Bounds from concavity in the extended Hubbard model on the square-octagon lattice at n = 3/8

Spin-½ electrons move on an infinite two-dimensional lattice with sites A, B, C and D in each cell. Each cell's bonds, with the far end's cell offset in brackets, are of two types:
  α (in squares): A–B, A–D, B–C, C–D, with t = 1, V = −0.5
  β (between squares): A–C(1,0), B–D(0,1), with t = 0.5, V = −0.25
Each site has three bonds.

  H = Σ_bonds [−t T_ij + V n_i n_j] + Σ_sites U d_i,

with T_ij = Σ_σ (c†_iσ c_jσ + h.c.), n_i = n_i↑ + n_i↓ and d_i = n_i↑ n_i↓. Here U = 10. There are n = 3/8 electrons per site, or 3/2 per cell, and e is the ground-state energy per site. Let x = 0.5 be the hopping on the β bonds. What do energy bounds at other values of x prove about w = ⟨∂H/∂x⟩ per site, in any ground state at x = 0.5?

Bounds on e and w are rounded outwards (lower ones down, upper ones up). Gaps come from the printed numbers.

Here w = −0.5⟨T_ij on β bonds⟩, averaged over equivalent terms. The ground state at x = 0.5 is a trial state at any other x, so e(x) ≤ e(0.5) + (x − 0.5)w. A lower bound at a larger x therefore limits w from below, and one at a smaller x from above.

Lower bounds come from Anderson's argument. In a symmetry-averaged state equivalent terms have equal means, so one cell of H − μ Σ n_i has the same mean as any cluster operator h with the same total coefficient for each type of term. That mean is at least the lowest level of h over all particle numbers. All sites are equivalent. The coefficients are optimized on the sites A00 B00 C00 D01, and then on A01 B10 A11 B11 C11 D11 D12 C21, in 2 s a point. Sites are named by position, so B10 is site B of cell (1,0). Upper bounds are from mean-field states or strips in matrix-product states of bond dimension up to 64. The gap between the two is given relative to the energy that the upper bound gains over uncorrelated sites, filled at random so as to minimize just the on-site terms.

At x = 0.5, with sites numbered from 1 as listed, the coefficients on four sites, at μ = −1.83, round to
  h = −4(T_12 + T_23)/2 − T_24 + 14.84(d_1 + d_3)/2 + 20.41 d_2 + 4.75 d_4 − 2(n_1 n_2 + n_2 n_3)/2 − 0.5 n_2 n_4 + 2.88(n_1 + n_3)/2 + 3.8 n_2 + 0.64 n_4.
With 0, 1, 2, … electrons the lowest levels are about 0.00, −0.695, −0.699, 0.25, 2.72, 7.74, 15.17, 24.75, 44.64. The proved minimum gives e ≥ [−0.6990 − 1.83 × 1.5]/4 = −0.861.

At x = 1, the coefficients on four sites, at μ = −2.21, round to
  h = −4(T_12 + T_23)/2 − 2 T_24 + 13.32(d_1 + d_3)/2 + 20.51 d_2 + 6.17 d_4 − 2(n_1 n_2 + n_2 n_3)/2 − 0.5 n_2 n_4 + 2.91(n_1 + n_3)/2 + 4.57 n_2 + 1.36 n_4.
The levels are about 0.00, −0.809, −0.805, 0.74, 3.50, 10.22, 17.10, 26.78, 47.68. The proved minimum gives e ≥ [−0.8087 − 2.21 × 1.5]/4 ≥ −1.031.

The table's other lower bounds, including all those on 8 sites, come from separate certificates that are not shown. Unless stated otherwise, what follows uses the better lower bound in each row.
x | lower bound, 4 sites | lower bound, 8 sites | upper bound | uncorrelated sites | gap
0 | −0.737 | −0.703 | – | – | –
0.125 | −0.757 | −0.718 | – | – | –
0.25 | −0.787 | −0.742 | −0.709 | −0.088 | 5.3%
0.375 | −0.822 | −0.768 | – | – | –
0.5 | −0.861 | −0.797 | −0.741 | −0.088 | 8.6%
0.75 | −0.944 | −0.859 | – | – | –
1 | −1.031 | −0.927 | −0.824 | −0.088 | 14%
1.5 | −1.209 | −1.077 | – | – | –
2 | −1.391 | −1.241 | – | – | –

The chords from x = 0.5 are:
  to 0: w ≤ (−0.741 + 0.703)/0.5 ≤ −0.076
  to 0.125: w ≤ (−0.741 + 0.718)/0.375 ≤ −0.061
  to 0.25: w ≤ (−0.741 + 0.742)/0.25 ≤ 0.004
  to 0.375: w ≤ (−0.741 + 0.768)/0.125 ≤ 0.216
  to 0.75: w ≥ (−0.859 + 0.741)/0.25 ≥ −0.472
  to 1: w ≥ (−0.927 + 0.741)/0.5 ≥ −0.372
  to 1.5: w ≥ (−1.077 + 0.741) ≥ −0.336
  to 2: w ≥ (−1.241 + 0.741)/1.5 ≥ −0.334
So −0.334 ≤ w ≤ −0.076, from x = 2 and 0. The trial state has −0.133 (uncertified). With four sites the range is −0.434 to −0.008. The short chord to 0.75 is not the best, and over so small a step the gap 0.056 amounts to 0.22 in w.

At x = 0.25 the best chords go to 1 and 0: w ≥ (−0.927 + 0.709)/0.75 ≥ −0.291 and w ≤ (−0.709 + 0.703)/0.25 ≤ −0.024, against −0.070 in the trial state.
At x = 1 the best chords go to 2 and 0.125: w ≥ (−1.241 + 0.824) ≥ −0.417 and w ≤ (−0.824 + 0.718)/0.875 ≤ −0.121, against −0.195 in the trial state.
These two ranges overlap, so they do not prove that w changes at all. Concavity also fills in the table: e(0.625) is at least the average of −0.797 and −0.859, so at least −0.828, and at most −0.741 + 0.125 × (−0.076) ≤ −0.750.